Intermediate Hamiltonians for a flat-bottomed well in two dimensions

In the continuum in two dimensions, H = −∇² + V(r) (ħ = 1, mass ½), with V(r) = −200e^(−r⁴). Bound the lowest level E with |m| = 1 and with |m| = 2, by splitting off a solvable Coulomb Hamiltonian H₀ and projecting the rest on N functions. Errors, in brackets, are relative to the binding energy.

Bounds are rounded outwards (lower ones down, upper ones up), and the Sturmians' κ and Z in the safe direction. Errors come from the printed numbers.

Write H = H₀ + W with W > 0. By Cauchy–Schwarz, W ≥ Σ|i⟩(B⁻¹)ᵢⱼ⟨j| for any N functions, where Bᵢⱼ = ⟨i|1/W|j⟩. Bazley takes H₀'s lowest eigenstates, so the levels are bounded below by those of an N×N matrix, but capped at the first level of H₀ that is left out. Ritz's upper bound uses ⟨i|W|j⟩ in place of B⁻¹. Integrals and eigenvalues are enclosed in interval arithmetic, and errors are measured from the middle of a validated node count's interval. The tables give that matrix's lowest eigenvalue, the cap, and the resulting bounds.

For |m| = 1, −169.23559 < E < −169.23558, and the next level is between −123.71 and −123.70. The base potential −117/r leaves W = 117/r − 200e^(−r⁴). H₀'s levels begin −1521, −547.56 and −13689/49, and its first two reduced radial functions are r^(3/2) e^(−39r) and (1 − 78r/5)r^(3/2) e^(−117r/5). In the first, ⟨1/W⟩ ≈ 0.000493827, whose inverse 2025.00 replaces ⟨W⟩ ≈ 2842.005. For N = 2, with normalized functions, B ≈ [[0.0004938274, −0.0002204987], [−0.0002204987, 0.001931437]] and B⁻¹ ≈ [[2133.77, 243.597], [243.597, 545.559]].
N | matrix's lowest | cap | lower | Ritz | lower, next level
1 | 504.0 | −547.56 | −548 (224%) | 1322 (881%) | −548 (343%)
2 | −86.8 | −13689/49 | −280 (65%) | −32 (81%) | −280 (126%)
3 | −169.884 | −169 | −169.89 (0.39%) | −149 (12%) | −169 (37%)
4 | −169.618 | −13689/121 | −169.62 (0.23%) | −169.09 (0.086%) | −132.9 (7.4%)
6 | −169.513 | −60.84 | −169.52 (0.17%) | −169.13 (0.062%) | −126.4 (2.2%)
The cap sets the lower bound on E at N = 1 and 2.

The deeper base −190/r, tuned for N = 6, has the levels −36100/9, −1444 and −36100/49. In its lowest state, ⟨1/W⟩ ≈ 0.00017347673, whose inverse 5764.462 replaces ⟨W⟩ ≈ 7822.22. For N = 2, with normalized functions, B ≈ [[0.000173477, −0.0000682659], [−0.0000682659, 0.000564673]] and B⁻¹ ≈ [[6052.39, 731.701], [731.701, 1859.40]].
N | matrix's lowest | cap | lower | Ritz | lower, next level
1 | 1753.4 | −1444 | −1444 (753%) | 3812 (2350%) | −1444 (1070%)
2 | 134.6 | −36100/49 | −737 (335%) | 242 (243%) | −737 (496%)
3 | −97.2 | −36100/81 | −446 (164%) | −72 (57%) | −446 (261%)
4 | −155.7 | −36100/121 | −299 (77%) | −147 (13%) | −299 (142%)
6 | −169.2535 | −1444/9 | −169.254 (0.011%) | −169.08 (0.092%) | −161 (30%)
The cap sets the lower bound on E at N = 1, 2, 3 and 4.

Bound Coulomb states are not complete, but the Sturmians Sₙ, which are r^(3/2) e^(−κr) times Laguerre polynomials orthonormal in the weight 1/r, are. With a base −Z/r, they make H₀ + κ² diagonal, with entries 2κ(n + 1.5) − Z for n = 0, 1, …. Projecting W on Sₙ/r then proves E ≥ −κ² if that diagonal plus B⁻¹ is positive, and no omitted entry is negative. Any Z ≥ 111 keeps W positive, and Z is taken about as large as the omitted entries allow. The Ritz column uses its own κ, at which −κ² is its result. For N = 1, κ = 23.4 and Z = 117 give the entries −46.8 and 0, and B⁻¹ ≈ 103.600 lifts the first to 57. For N = 2, κ = 16.8 and Z = 117 give the entries −66.6, −33 and 0.6. Then B ≈ [[0.01021543, −0.001257865], [−0.001257865, 0.01215607]], and the sum [[32.5545, 10.2601], [10.2601, 50.3251]] has determinant 1500.
N | κ | Z | lower | Sturmian Ritz | time
1 | 23.4 | 117 | −548 (224%) | −98 (42%) | 70 ms
2 | 16.8 | 117 | −283 (67%) | −141 (17%) | 0.2 s
3 | 13.068 | 117 | −170.8 (0.92%) | −161.5 (4.6%) | 0.4 s
4 | 13.0133 | 143 | −169.35 (0.068%) | −168.1 (0.67%) | 0.5 s
6 | 13.00918 | 195 | −169.2388 (0.0019%) | −169.143 (0.055%) | 0.9 s
From below, six Sturmians beat the best result with six bound states.

For |m| = 2, −149.48725 < E < −149.48724, and the next level is between −100.50 and −100.49. With the base −117/r, H₀'s levels begin −547.56, −13689/49 and −169, and its first two reduced radial functions are r^(5/2) e^(−117r/5) and (1 − 234r/35)r^(5/2) e^(−117r/7). In the first, ⟨1/W⟩ ≈ 0.00150029, whose inverse 666.538 replaces ⟨W⟩ ≈ 895.246. For N = 2, with normalized functions, B ≈ [[0.00150029, −0.000824666], [−0.000824666, 0.00608248]] and B⁻¹ ≈ [[720.211, 97.6467], [97.6467, 177.646]].
N | matrix's lowest | cap | lower | Ritz | lower, next level
1 | 119.0 | −13689/49 | −280 (87%) | 348 (333%) | −280 (179%)
2 | −132.9 | −169 | −169 (13%) | −87 (42%) | −169 (68%)
3 | −152.89 | −13689/121 | −152.9 (2.3%) | −147.0 (1.7%) | −114 (13%)
4 | −151.76 | −81 | −151.8 (1.5%) | −148.2 (0.86%) | −103.9 (3.4%)
6 | −150.189 | −13689/289 | −150.19 (0.47%) | −149.21 (0.19%) | −102.2 (1.7%)
The cap sets the lower bound on E at N = 1 and 2.

The deeper base −190/r, tuned for N = 6, has the levels −1444, −36100/49 and −36100/81. In its lowest state, ⟨1/W⟩ ≈ 0.000460895, whose inverse 2169.69 replaces ⟨W⟩ ≈ 2688.02. For N = 2, with normalized functions, B ≈ [[0.0004608951, −0.0001796402], [−0.0001796402, 0.001162916]] and B⁻¹ ≈ [[2308.69, 356.633], [356.633, 914.998]].
N | matrix's lowest | cap | lower | Ritz | lower, next level
1 | 725.7 | −36100/49 | −737 (393%) | 1245 (933%) | −737 (633%)
2 | 26.5 | −36100/81 | −446 (198%) | 92 (162%) | −446 (344%)
3 | −112.7 | −36100/121 | −299 (100%) | −93 (38%) | −299 (198%)
4 | −147.07 | −36100/169 | −214 (43%) | −142.7 (4.5%) | −214 (113%)
6 | −149.49273 | −36100/289 | −149.4928 (0.0037%) | −149.473 (0.0095%) | −125 (24%)
The cap sets the lower bound on E at N = 1, 2, 3 and 4.

With Sturmians, the entries are 2κ(n + 2.5) − Z. For N = 1, κ = 16.8 and Z = 117 give the entries −33 and 0.6, and B⁻¹ ≈ 84.8181 lifts the first to 52. For N = 2, κ = 13 and Z = 117 give the entries −52, −26 and 0. Then B ≈ [[0.01358152, −0.004323292], [−0.004323292, 0.02114228]], and the sum [[26.7559, 16.1044], [16.1044, 24.5917]] has determinant 400.
N | κ | Z | lower | Sturmian Ritz | time
1 | 16.8 | 117 | −283 (89%) | −98 (34%) | 80 ms
2 | 13 | 117 | −169 (13%) | −132 (12%) | 0.2 s
3 | 12.243 | 134 | −149.90 (0.28%) | −146.6 (1.9%) | 0.4 s
4 | 12.231 | 159 | −149.60 (0.075%) | −149.13 (0.24%) | 0.6 s
6 | 12.22674 | 207 | −149.4932 (0.0040%) | −149.460 (0.018%) | 1 s
From below, these Sturmians don't beat the best result with six bound states.